Can H₄³⁺ as an uneven chain hold together at any size?

Nuclei 1–4, each of charge 1, are fixed on the z axis at 0, 1.5a, 2.5a and 4.5a. An electron in ℝ³, at distances r₁, …, r₄ from them, has H = −½Δ − 1/r₁ − 1/r₂ − 1/r₃ − 1/r₄ in atomic units. Does its ground energy E(a), plus the nuclear repulsion, ever fall below hydrogen's −0.5? If the charges are multiplied by t, below which t* does some size fall under the scaled atom's −0.5t²?

Bounds are rounded outwards (lower ones down, upper ones up), with coefficients of −1/a² rounded up and sizes after "up to" rounded down. The gap comes from the printed bounds.

The point group is C∞v, and no two sites are equivalent. The repulsion is u/a with u = 1/1 + 1/1.5 + 1/2 + 1/2.5 + 1/3 + 1/4.5, which with exact distances is between 3.12 and 3.13. So H₄³⁺ can be bound only where B = a(−0.5 − E) exceeds u.

Large a. For any vector field F, ‖∇ψ + Fψ‖² ≥ 0 shows that E is above the least value of W = potential + ½div F − ½F². Take F radial, of size Z(1 − r²/(0.5a)²), within 0.5a of each nucleus Z, and zero elsewhere. There the other charges Z′, at distances xa, attract by at most Φ/a + Gr/a², with Φ = Σ Z′/x and G = Σ Z′/(x(x − 0.5)). So W ≥ −Z²/2 − Φ/a − Gr/a² + (Z²r²/2 − 2Zr)/(0.5a)². Minimizing over r leaves −Z²/2 − Φ/a − (2 + 0.25G/Z)²/(0.5a²). Outside, W is harmonic, and it jumps up on leaving a sphere, so it is no lower. With exact distances and Φ and G rounded up, E is above the least of these:
site 1: Φ = 1/1.5 + 1/2.5 + 1/4.5 ≈ 1.29 and G = 1/(1.5×1) + 1/(2.5×2) + 1/(4.5×4) ≈ 0.93, giving −0.5 − 1.29/a − 9.97/a²;
site 2: Φ = 1/1 + 1/1.5 + 1/3 ≈ 2 and G = 1/(1×0.5) + 1/(1.5×1) + 1/(3×2.5) ≈ 2.8, giving −0.5 − 2/a − 14.6/a²;
site 3: Φ = 1/1 + 1/2 + 1/2.5 ≈ 1.9 and G = 1/(1×0.5) + 1/(2×1.5) + 1/(2.5×2) ≈ 2.54, giving −0.5 − 1.9/a − 13.9/a²;
site 4: Φ = 1/2 + 1/3 + 1/4.5 ≈ 1.06 and G = 1/(2×1.5) + 1/(3×2.5) + 1/(4.5×4) ≈ 0.53, giving −0.5 − 1.06/a − 9.1/a².

Small a. E rises with a (Lieb–Simon) from the united atom's −8, so B ≤ u up to a = 3.12/7.5 ≥ 0.41. Birman–Schwinger floors carry that on. They keep 20 shells of Sturmians a site, and overstate the attraction by giving all later shells the next one's strength, 1/21:
E(0.41) ≥ −3.91 covers a ≤ 3.12/3.41, so up to 0.91.
E(0.91) ≥ −2.53 covers a ≤ 3.12/2.03, so up to 1.5.
E(1.5) ≥ −1.88 covers a ≤ 3.12/1.38, so up to 2.2.
E(2.2) ≥ −1.49 covers a ≤ 3.12/0.99, so up to 3.1.
E(3.1) ≥ −1.21 covers a ≤ 3.12/0.71, so up to 4.3.
E(4.3) ≥ −0.995 covers a ≤ 3.12/0.495, so up to 6.3.
E(6.3) ≥ −0.832 covers a ≤ 3.12/0.332, so up to 9.3.
E(9.3) ≥ −0.739 covers a ≤ 3.12/0.239, so up to 13.
E(13) ≥ −0.693 covers a ≤ 3.12/0.193, so up to 16.
From 16 on, the large-a formula gives B ≤ 3.0 ≤ 3.12. So no size of this H₄³⁺ is bound. With 1, 2, 3, 4, 6, 8 and 12 shells the steps only get to 1, 1.7, 2.6, 3.5, 5.4, 7.5 and 10. It takes 10 steps with 16 shells (3.1 s) and 9 steps with 20 shells (7.0 s).

Charges times t, at size a/t, have t² times the energy and t³ times the repulsion, so t* = sup B/u. (Below it the cluster beats one atom and bare nuclei, though it may still break up in other ways.) The floors below use 20 shells, or where starred Neumann bracketing with a sphere around each nucleus. Between rows E rises, and a²E lies above its chord, being a minimum of functions linear in a. That gives a ceiling on B throughout the stretch from the row before. The last column, from Gaussians, is uncertified.
a | E ≥ | B ≤ | B ≤, throughout | B ≈
0.5 | −3.527 | 1.52 | 1.77 | 1.51
1 | −2.392 | 1.90 | 1.90 | 1.89
1.5 | −1.875 | 2.07 | 2.07 | 2.06
2 | −1.571 | 2.15 | 2.15 | 2.14
2.5 | −1.369 | 2.18 | 2.18 | 2.17
3 | −1.225 | 2.18 | 2.19 | 2.17
4 | −1.036 | 2.15 | 2.20 | 2.13
5 | −0.9206 | 2.11 | 2.16 | 2.07
6 | −0.8483 | 2.09 | 2.12 | 2.03
8 | −0.7681 | 2.15 | 2.20 | 2.00
10 | −0.7263 | 2.27 | 2.28 | 2.00
12 | −0.7015 | 2.42 | 2.43 | 2.00
15 | −0.6796 | 2.70 | 2.70 | 2.00
20 | −0.6319* | 2.64 | 2.85 | 2.00
Beyond 20, the large-a formula gives B ≤ 2.73. At a = 2.5 a Sturmian trial function has E ≤ −1.364, so B reaches 2.16. The ceiling 2.85 comes from 15 ≤ a ≤ 20, where B is really about 2.00, so most of the slack there is in the floors. So 2.16/3.13 ≤ t* ≤ 2.85/3.12, or t* is in [0.690, 0.914], a gap of 32% of the lower end.